21 free fermions in a dodecomino

A · · ·
B C D E
F G H I
J K L ·

A to L are unit squares. Spinless fermions fill the lowest 21 levels λₙ of the continuum −∇² in their union, which has hard walls. Bound each level and the total energy. How sharp is Yang's inequality?

Bounds are rounded outwards (lower ones down, upper ones up). Gaps and percentages come from the printed bounds.

With area 12, the Li–Yau bound on the sum is 2π×21²/12 ≥ 230.9. Cutting the region into rectangles, and freeing each side that isn't entirely wall, lowers every level. A rectangle's levels are π² times the sum of (half-waves/length)² along x and y:

piece | size | hard on | levels/π²
A | 1×1 | left, right, top | 1 + (1/2)² = 5/4; too high: 1 + (3/2)² = 13/4
BCDFGHJKL | 3×3 | left, bottom | (1/6)² + (1/6)² = 1/18; (1/6)² + (1/2)² = 5/18; (1/2)² + (1/6)² = 5/18; (1/2)² + (1/2)² = 1/2; (1/6)² + (5/6)² = 13/18; (5/6)² + (1/6)² = 13/18; (1/2)² + (5/6)² = 17/18; (5/6)² + (1/2)² = 17/18; (1/6)² + (7/6)² = 25/18; (5/6)² + (5/6)² = 25/18; (7/6)² + (1/6)² = 25/18; (1/2)² + (7/6)² = 29/18; (7/6)² + (1/2)² = 29/18; (5/6)² + (7/6)² = 37/18; (7/6)² + (5/6)² = 37/18; (1/6)² + (3/2)² = 41/18; (3/2)² + (1/6)² = 41/18; (1/2)² + (3/2)² = 5/2; (3/2)² + (1/2)² = 5/2; too high: (7/6)² + (7/6)² = 49/18
EI | 1×2 | right, bottom, top | (1/2)² + (1/2)² = 1/2; (1/2)² + 1 = 5/4; (1/2)² + (3/2)² = 5/2; (3/2)² + (1/2)² = 5/2; too high: (3/2)² + 1 = 13/4

Hard partitions raise every level:

piece | size | levels/π²
A | 1×1 | 1 + 1 = 2; too high: 1 + 2² = 5
BCDFGHJKL | 3×3 | (1/3)² + (1/3)² = 2/9; (1/3)² + (2/3)² = 5/9; (2/3)² + (1/3)² = 5/9; (2/3)² + (2/3)² = 8/9; (1/3)² + 1 = 10/9; 1 + (1/3)² = 10/9; (2/3)² + 1 = 13/9; 1 + (2/3)² = 13/9; (1/3)² + (4/3)² = 17/9; (4/3)² + (1/3)² = 17/9; 1 + 1 = 2; (2/3)² + (4/3)² = 20/9; (4/3)² + (2/3)² = 20/9; 1 + (4/3)² = 25/9; (4/3)² + 1 = 25/9; (1/3)² + (5/3)² = 26/9; (5/3)² + (1/3)² = 26/9; (2/3)² + (5/3)² = 29/9; (5/3)² + (2/3)² = 29/9; too high: (4/3)² + (4/3)² = 32/9
EI | 1×2 | 1 + (1/2)² = 5/4; 1 + 1 = 2; too high: 1 + (3/2)² = 13/4

Crouzeix–Raviart levels μₙ on triangles of diameter at most h give 1/λₙ ≤ 1/μₙ + (0.1893h)² (Liu). This proves λ₂₄ ≥ 31.4, which lets the Lehmann–Goerisch method turn 23 piecewise polynomial Ritz functions into lower bounds. Level by level, there are four lower bounds and two upper ones:

n | ≥ cut | ≥ enclosing 4×4 box | ≥ Liu | ≥ Lehmann | ≤ Ritz | ≤ partitioned
1 | 0.54 | 1.23 | 1.92 | 1.93292 | 1.93293 | 2.20
2 | 2.74 | 3.08 | 4.06 | 4.07298 | 4.07299 | 5.49
3 | 2.74 | 3.08 | 5.24 | 5.26449 | 5.26451 | 5.49
4 | 4.93 | 4.93 | 6.81 | 6.83680 | 6.83681 | 8.78
5 | 4.93 | 6.16 | 8.28 | 8.32832 | 8.32834 | 10.97
6 | 7.12 | 6.16 | 10.18 | 10.24996 | 10.24999 | 10.97
7 | 7.12 | 8.01 | 10.87 | 10.93526 | 10.93527 | 12.34
8 | 9.32 | 8.01 | 12.24 | 12.31179 | 12.31181 | 14.26
9 | 9.32 | 10.48 | 12.59 | 12.66562 | 12.66564 | 14.26
10 | 12.33 | 10.48 | 14.84 | 14.93033 | 14.93035 | 18.65
11 | 12.33 | 11.10 | 15.75 | 15.85152 | 15.85154 | 18.65
12 | 13.70 | 12.33 | 17.13 | 17.27539 | 17.27542 | 19.74
13 | 13.70 | 12.33 | 18.40 | 18.56978 | 18.56981 | 19.74
14 | 13.70 | 15.42 | 19.60 | 19.73920 | 19.73921 | 19.74
15 | 15.90 | 15.42 | 20.42 | 20.62902 | 20.62912 | 21.94
16 | 15.90 | 16.03 | 21.04 | 21.22759 | 21.22763 | 21.94
17 | 20.28 | 16.03 | 23.81 | 24.08821 | 24.08836 | 27.42
18 | 20.28 | 17.88 | 24.49 | 24.74794 | 24.74819 | 27.42
19 | 22.48 | 17.88 | 25.45 | 25.68633 | 25.68680 | 28.52
20 | 22.48 | 19.73 | 26.88 | 27.18552 | 27.18616 | 28.52
21 | 24.67 | 20.97 | 27.73 | 28.10113 | 28.10181 | 31.81

Below, bracketing sums the cut and partitioned columns, and the finer Liu row and the last row sum theirs. The other rows are separate runs. Rows with a polynomial degree use Lehmann–Goerisch and Ritz, on meshes that are plain or graded towards the re-entrant corners. Liu's totals are compared with the last upper bound.

method | size | total ≥ | total ≤ | gap/upper | time
bracketing | 3 and 3 pieces | 256 | 369 | 31% | –
Liu, h = 0.35 | 544 edges | 292.5 | – | 12% | 0.1 s
Liu, h = 0.088 | 9088 edges | 327.7 | – | 0.89% | 2.9 s
degree 2 | 161 functions | no bound, as Ritz value 23 is 32.64 | 343.4 | – | 20 ms
degree 3 | 385 functions | 326.2 | 331.4 | 1.6% | 60 ms
degree 3, graded | 589 functions | 327.5 | 331.2 | 1.1% | 0.1 s
degree 5, graded | 2281 functions | 330.6301 | 330.6327 | 0.00079% | 0.3 s

In the plane, Yang's second inequality limits each level to three times the mean of those before it. For n = 2 to 21, the Ritz values make that at most 5.80, 9.01, 11.3, 13.6, 15.9, 18.4, 20.5, 22.5, 24.2, 26.3, 28.2, 30.2, 32.2, 34.1, 36.0, 37.7, 39.7, 41.7, 43.5, 45.4. It comes closest at n = 2, where Lehmann's bound is 70% of the limit.